The saturation field of the Hubbard model on a chain with pentagons and four sites per cell

Spin-½ electrons move on an infinite one-dimensional lattice with sites A, B, C and D in each cell. Each cell's bonds, with the far end's cell offset in brackets, are of five types:
  α: A–B
  β: B–C
  γ: B–D
  δ: C–B(1)
  ζ: D–C(1)
Coordination numbers are 1 for A, 4 for B, 3 for C, and 2 for D.

  H = −Σ_bonds t T_ij + Σ_sites U d_i,

with T_ij = Σ_σ (c†_iσ c_jσ + h.c.), n_i = n_i↑ + n_i↓ and d_i = n_i↑ n_i↓. Here t = 1 and U = 2. There is n = 1 electron per site. A field adds −ω times the total Sᶻ. What is the least ω = ω_c at which the state with all spins up is a ground state?

Bounds are rounded outwards (lower ones down, upper ones up), and Lanczos's values of Δ up; a tiny safety margin can shift even round values. Percentages come from the printed bounds.

A lower bound on ω_c. The polarized state cannot hop, and is an eigenstate of H with energy 0 per site. If one flipped spin changes H by Δ, a dilute gas of them wins for ω < −Δ. Apply −S⁻_A + 4 S⁻_B − 3 S⁻_C, summed over the cells R with phase exp(ikR) at k = 0. Lanczos's recursion from this state has the diagonal elements 0, 2, 7826/3923, ≈1.9911, ≈2.0111 and squared couplings 148/13, 3923/481, ≈6.5506, ≈6.2536. Numbers marked ≈ are rounded from exact fractions, which the later steps use. Two vectors give Δ = 1 − √(1 + 148/13) ≤ −2.5191, and further ones −3.1701, −3.3610 and −3.4245.
A larger basis has every configuration, up to translation, that H reaches in a few steps from a flip within one site. With 144 of them, the lowest Δ is about −3.464 at k = 0, −3.492 at π/6, −3.520 at π/3, −3.485 at π/2, −3.367 at 2π/3, −3.171 at 5π/6 and −3.000 at π. At k = π/3 the proved bounds are:
steps | configurations | ω_c is at least
1 | 14 | 2.5294
2 | 34 | 3.2359
3 | 58 | 3.4293
4 | 80 | 3.4858
6 | 122 | 3.5159
9 | 186 | 3.5228
12 | 250 | 3.5235
The flip can also fall apart. A hole at k = 5π/12 changes H by at most −2.4184, and a distant down electron at k = 0 by at most −0.8757, so ω_c ≥ 3.2941, which is no better.

An upper bound. Spread the terms of one cell of H − ωSᶻ − μ Σ n_i over equivalent places in a cluster operator h, or in several (I, II, …). The whole is then a positive sum of symmetric copies of these, so if all spins up is lowest in each, it is an exact ground state. The table has the least ω for which this was proved, with each type of term's total shared equally and with the shares optimized. In equal sharing, each of several clusters counts once for every symmetric copy that it has per cell. Sites are named by position, so B1 is site B of cell 1.
row | sites | bonds | equal weights | optimized | excess over 3.5235 | seconds
(a) | A0 B0 C0; B0 D0 C1; C0 A1 B1 | 1α 1β; 1γ 1ζ; 1α 1δ | 5.470 | 4.643 | 32% | 0.2
(b) | D0 A1 B1 C1; B0 C0 D0 B1 | 1α 1β 1ζ; 1β 1γ 1δ | 4.962 | 4.407 | 25% | 0.3
(c) | A0 B0 D0 C1; D0 B1 C1 B2 | 1α 1γ 1ζ; 1β 1δ 1ζ | 5.978 | 4.393 | 25% | 0.2
(d) | B0 C0 D0 B1 C1; D0 A1 B1 C1 D1 | 2β 1γ 1δ 1ζ; 1α 1β 1γ 1ζ | 5.626 | 3.876 | 10% | 0.8
(e) | C0 A1 B1 C1 D1; B0 D0 B1 C1 B2 | 1α 1β 1γ 1δ; 1β 1γ 1δ 1ζ | 5.941 | 4.275 | 21% | 0.8
(f) | B0 C0 D0 A1 B1 C1 | 1α 2β 1γ 1δ 1ζ | 4.449 | 3.852 | 9.3% | 0.6
(g) | C0 A1 B1 C1 D1 C2 | 1α 1β 1γ 1δ 1ζ | 4.429 | 4.274 | 21% | 0.5
(h) | A0 B0 C0 D0 A1 B1 C1 | 2α 2β 1γ 1δ 1ζ | 4.179 | 3.839 | 9.0% | 2
(i) | C0 D0 A1 B1 C1 D1 B2 | 1α 1β 1γ 2δ 1ζ | 5.968 | 4.215 | 20% | 2

Row (f), with sites numbered from 1 as listed, has bonds α 45, β 12 56, γ 13, δ 25, ζ 36. At ω = 3.86 and μ = 0.906, take
  h = −T_45 − 0.502 T_12 − 0.498 T_56 − T_13 − T_25 − T_36 + 2 d_4 + 0.631 d_1 + 1.369 d_5 + 1.308 d_2 + 0.692 d_6 + 2 d_3 − 0.906 n_4 − 0.259 n_1 − 0.647 n_5 − 0.629 n_2 − 0.277 n_6 − 0.906 n_3 − 3.86 Sᶻ_4 − 1.481 Sᶻ_1 − 2.379 Sᶻ_5 − 2.206 Sᶻ_2 − 1.654 Sᶻ_6 − 3.86 Sᶻ_3.
All spins up has −11.344. With Sᶻ lower by ½, 1, 3/2, … the lowest levels exceed that by about 0.08, 0.005, 0.05, 0.46, 1.23, 1.97, 3.75, 5.16, 7.88, 10.12, 13.14, 15.44. So ω_c ≤ 3.86. The table's 3.852 has a separate certificate, not shown, with less rounded coefficients.

Row (h) is best, and equal weights reach only 4.179. Result: 3.5235 ≤ ω_c ≤ 3.839. So no larger complex can lie more than 0.3155 per flip below the best of the trial states. The upper bound comes from row (h), by a separate certificate that is not shown.